Lowest level of a polyomino of 19 squares with free and repulsive walls

A B C · ·
D E F · ·
G H I J K
L M N O ·
P Q R S ·

In the union of these 19 unit squares, a particle has the energy ∫|∇ψ|² + ∮αψ², so that ∂ψ/∂n + αψ = 0 on the boundary. Here α = 3 along the left of ADGLP, the right of OS and the right of K; and α = 0 (free, or Neumann) on every other wall. Bound the lowest eigenvalue λ, in the continuum. Which shared edges matter most to the lower bound?

Bounds are rounded outwards (lower ones down, upper ones up). Gaps and losses come from the printed bounds.

A constant ψ gives λ ≤ (3×8)/19 = 24/19. Along a straight run of squares, the energy per unit probability is at least the lowest level of an interval with the same length and end coefficients.

direction | runs | length | α at the ends | level ≥
along x | ABC, DEF | 3 | 0, 3 | 0.2224
along x | GHIJK | 5 | 3, 3 | 0.3081
along x | LMNO, PQRS | 4 | 3, 3 | 0.4553
along y | ADGLP, BEHMQ, CFINR | 5 | 0, 0 | 0
along y | JOS | 3 | 0, 0 | 0
along y | K | 1 | 0, 0 | 0

No square's two runs are cheaper than A's, so slicing gives λ ≥ 0.2224.

From above, try a piecewise bilinear ψ with these corner values:

 3 11 17 19  ·  ·
 3 11 16 18  ·  ·
 3 10 14 13  7  1
 2  8 11 10  5  2
 2  7 10  8  2  ·
 2  7  9  7  2  ·

Summed over A to S, ∫|∇ψ|² = (384 + 184 + 30 + 340 + 136 + 84 + 268 + 112 + 60 + 220 + 132 + 184 + 60 + 28 + 220 + 150 + 40 + 30 + 184)/6 = 1423/3 and ∫ψ² = (1956 + 6898 + 11040 + 1810 + 5920 + 8412 + 1324 + 4216 + 5214 + 2866 + 570 + 904 + 2946 + 3436 + 1516 + 804 + 2470 + 2616 + 904)/36 = 32911/18. The integral of ψ² is 155/3 where α = 3. So λ ≤ 11328/32911 ≤ 0.3443.

Hersch's method gives each shared edge its own number p, and adds p∫ψ² over that edge to the energy on one side and −p∫ψ² on the other, which changes nothing in total. Each square then separates into intervals with these Robin coefficients at their ends (α at walls), and λ is at least the lowest square's level. The table gives each interval's two coefficients and its ground state, with rounded constants and coordinates measured within the square, and adds up the exact levels, each rounded down.

square | x ends: ground state | y ends: ground state | level ≥
A | (3, −0.638): sin(0.499x + 0.16) | (0.078, 0): cos(0.276(1−y)) | 0.2487 + 0.0760 = 0.3247
B | (0.638, −0.231): cos(0.478x − 0.93) | (0.1, 0): cos(0.311(1−y)) | 0.2281 + 0.0967 = 0.3248
C | (0.231, 0): cos(0.463(1−x)) | (0.115, 0): cos(0.333(1−y)) | 0.2142 + 0.1107 = 0.3249
D | (3, −0.624): sin(0.528x + 0.17) | (0.135, −0.078): cos(0.214y − 0.56) | 0.2788 + 0.0456 = 0.3244
E | (0.624, −0.186): cos(0.529x − 0.87) | (0.162, −0.1): cos(0.212y − 0.65) | 0.2802 + 0.0448 = 0.3250
F | (0.186, 0): cos(0.418(1−x)) | (0.31, −0.115): cos(0.387y − 0.68) | 0.1750 + 0.1495 = 0.3245
G | (3, −0.597): sin(0.580x + 0.19) | (0.143, −0.135): sinh(0.106y + 0.96) | 0.3363 − 0.0113 = 0.3250
H | (0.597, −0.128): cos(0.582x − 0.80) | (0.177, −0.162): sinh(0.117y + 0.79) | 0.3384 − 0.0137 = 0.3247
I | (0.128, 0.422): cos(0.712x − 0.18) | (0.194, −0.31): cosh(0.428y + 0.49) | 0.5076 − 0.1832 = 0.3244
J | (−0.422, 0.602): sinh(0.264(1−x) + 0.47) | (0.458, 0): cos(0.629(1−y)) | −0.0699 + 0.3959 = 0.3260
K | (−0.602, 3): sin(0.571(1−x) + 0.19) | (0, 0): 1 | 0.3257
L | (3, −0.572): sin(0.624x + 0.20) | (0.094, −0.143): cosh(0.252y + 0.39) | 0.3888 − 0.0635 = 0.3253
M | (0.572, −0.05): cos(0.647x − 0.72) | (0.104, −0.177): cosh(0.306y + 0.35) | 0.4184 − 0.0937 = 0.3247
N | (0.05, 0.399): cos(0.638x − 0.078) | (0.142, −0.194): cosh(0.285y + 0.55) | 0.4064 − 0.0810 = 0.3254
O | (−0.399, 3): sin(0.857(1−x) + 0.28) | (0.163, −0.458): cosh(0.639y + 0.26) | 0.7340 − 0.4088 = 0.3252
P | (3, −0.556): sin(0.650x + 0.21) | (0, −0.094): cosh(0.311y) | 0.4220 − 0.0971 = 0.3249
Q | (0.556, −0.029): cos(0.658x − 0.70) | (0, −0.104): cosh(0.328y) | 0.4325 − 0.1078 = 0.3247
R | (0.029, 0.519): cos(0.688x − 0.042) | (0, −0.142): cosh(0.386y) | 0.4736 − 0.1490 = 0.3246
S | (−0.519, 3): sin(0.706(1−x) + 0.23) | (0, −0.163): cosh(0.415y) | 0.4978 − 0.1723 = 0.3255

Hence λ ≥ 0.3244, set by D and I. Subdividing tightens this. Each row below uses the optimal p on its grid for the lower bound, and Rayleigh–Ritz with piecewise biquadratic functions for the upper one. Graded parts grow as 1:3:5:… from both ends.

parts per side | numbers p | functions | lower | upper | gap/upper | time
1 | 28 | 97 | 0.3249 | 0.3293 | 1.3% | 8 ms
2 equal | 132 | 345 | 0.3266 | 0.3287 | 0.64% | 20 ms
4 graded | 568 | 1297 | 0.32773 | 0.32832 | 0.18% | 40 ms
8 graded | 2352 | 5025 | 0.32810 | 0.32826 | 0.049% | 0.2 s
16 graded | 9568 | 19777 | 0.328205 | 0.328245 | 0.012% | 0.8 s

The undivided squares give 0.3249 with optimal p. Here one edge at a time is held at p = 0, a plain Neumann cut, and the others are re-optimized.

edge | size of its best p | λ ≥ | loss
A–B | 0.64 | 0.2728 | 0.0521
D–E | 0.62 | 0.2972 | 0.0277
F–I | 0.31 | 0.2992 | 0.0257
J–K | 0.60 | 0.3014 | 0.0235
I–J | 0.42 | 0.3027 | 0.0222
B–C | 0.23 | 0.3029 | 0.0220
G–H | 0.60 | 0.3055 | 0.0194
P–Q | 0.56 | 0.3074 | 0.0175
R–S | 0.52 | 0.3082 | 0.0167
L–M | 0.57 | 0.3110 | 0.0139
J–O | 0.46 | 0.3146 | 0.0103
N–O | 0.40 | 0.3160 | 0.0089
C–F | 0.11 | 0.3180 | 0.0069
E–F | 0.19 | 0.3189 | 0.0060

No other edge costs more than the last row.